Eight impenetrable particles of unequal masses

Point particles of masses 3, 1, 4, 1, 1, 3, 6 and 4 keep that order in a hard box of length 1. H = −Σ(1/mᵢ)∂ᵢ², and ψ vanishes at every contact, so this is a billiard in an 8-simplex. Bound its ground energy E, in units of π².

Bounds are rounded outwards (lower ones down, upper ones up). Percentages come from the printed bounds.

Equal masses m are free fermions with E = 204/m, and adding mass lowers E, so 34 ≤ E ≤ 204.

Let s₀, …, s₈ be the gaps. Their product φ is positive, and its local energy Hφ/φ, whose minimum is a lower bound (Barta), is 2/(3s₀s₁) + 2/(s₁s₂) + 1/(2s₂s₃) + 2/(s₃s₄) + 2/(s₄s₅) + 2/(3s₅s₆) + 1/(3s₆s₇) + 1/(2s₇s₈). Apply AM–GM with the weights (5, 8, 3, 8, 7, 4, 3, 6)/44. The resulting monomial is least at s = (5, 13, 11, 11, 15, 11, 7, 9, 6)/88, so π²E ≥ 8×44³/(5⁵·6⁶·7¹⁴·8¹⁶·9⁹·11³³·12⁷·13¹³·15²⁰·18³·24⁶)^(1/44), or E ≥ 59.00.

Dropping the kinetic energy of every (k + 1)-th particle turns it into a wall that may stand anywhere. A block between walls costs e/length², and by Hölder the blocks together cost at least (Σ∛e)³. Unequal blocks are triangles and tetrahedra, certified by finite elements. Their e and all cube roots are rounded down.

k | frozen particles | blocks' masses and e | cost
1 | 1, 3, 5, 7 | (1) 1; (1) 1; (3) 1/3; (4) 1/4 | (1 + 1 + 0.693 + 0.629)³ ≥ 36.66
1 | 2, 4, 6, 8 | (3) 1/3; (4) 1/4; (1) 1; (6) 1/6 | (0.693 + 0.629 + 1 + 0.550)³ ≥ 23.68
2 | 1, 4, 7 | (1, 4) 2.812; (1, 3) 3.111; (4) 1/4 | (1.411 + 1.459 + 0.629)³ ≥ 42.83
2 | 2, 5, 8 | (3) 1/3; (4, 1) 2.812; (3, 6) 1.214 | (0.693 + 1.411 + 1.066)³ ≥ 31.85
2 | 3, 6 | (3, 1) 3.111; (1, 1) 5; (6, 4) 1.031 | (1.459 + 1.709 + 1.010)³ ≥ 72.92
3 | 1, 5 | (1, 4, 1) 10.34; (3, 6, 4) 3.506 | (2.178 + 1.519)³ ≥ 50.52
3 | 2, 6 | (3) 1/3; (4, 1, 1) 9.474; (6, 4) 1.031 | (0.693 + 2.115 + 1.010)³ ≥ 55.65
3 | 3, 7 | (3, 1) 3.111; (1, 1, 3) 10.12; (4) 1/4 | (1.459 + 2.163 + 0.629)³ ≥ 76.81
3 | 4, 8 | (3, 1, 4) 6.515; (1, 3, 6) 6.090 | (1.867 + 1.826)³ ≥ 50.36

Each particle moves in k of its k + 1 rows, so E ≥ 36.66 + 23.68 ≥ 60.34, E ≥ (42.83 + 31.85 + 72.92)/2 ≥ 73.80 and E ≥ (50.52 + 55.65 + 76.81 + 50.36)/3 ≥ 77.78. From above, try Πsᵃ, with a power a for each gap.

gap | adjacent Σ1/m | a | Σ(1/m)/(2a − 1) | mean s
s₀ | 1/3 | 1 | 1/3 | 3/36 = 0.083
s₁ | 1/3 + 1 = 4/3 | 7/4 | 8/15 | 4.5/36 = 0.125
s₂ | 1 + 1/4 = 5/4 | 7/4 | 1/2 | 4.5/36 = 0.125
s₃ | 1/4 + 1 = 5/4 | 7/4 | 1/2 | 4.5/36 = 0.125
s₄ | 1 + 1 = 2 | 2 | 2/3 | 5/36 = 0.139
s₅ | 1 + 1/3 = 4/3 | 7/4 | 8/15 | 4.5/36 = 0.125
s₆ | 1/3 + 1/6 = 1/2 | 5/4 | 1/3 | 3.5/36 = 0.097
s₇ | 1/6 + 1/4 = 5/12 | 5/4 | 5/18 | 3.5/36 = 0.097
s₈ | 1/4 | 1 | 1/4 | 3/36 = 0.083

With Σ(2a + 1) = 36 and the fourth column's sum, Dirichlet's integral gives π²E ≤ 35×34×(707/180)/4. A polynomial factor improves on it:

degree | terms | E ≤ | excess over 77.78 | time
0 | 1 | 118.4 | 52% | 6 ms
1 | 9 | 116.9 | 50% | 7 ms
2 | 45 | 107.9 | 39% | 10 ms
3 | 165 | 104.8 | 35% | 40 ms

So 77.78 ≤ E ≤ 104.8, where the lower bound is that of k = 3. The last trial state has the mean gaps (0.082, 0.128, 0.126, 0.128, 0.149, 0.130, 0.094, 0.088, 0.075).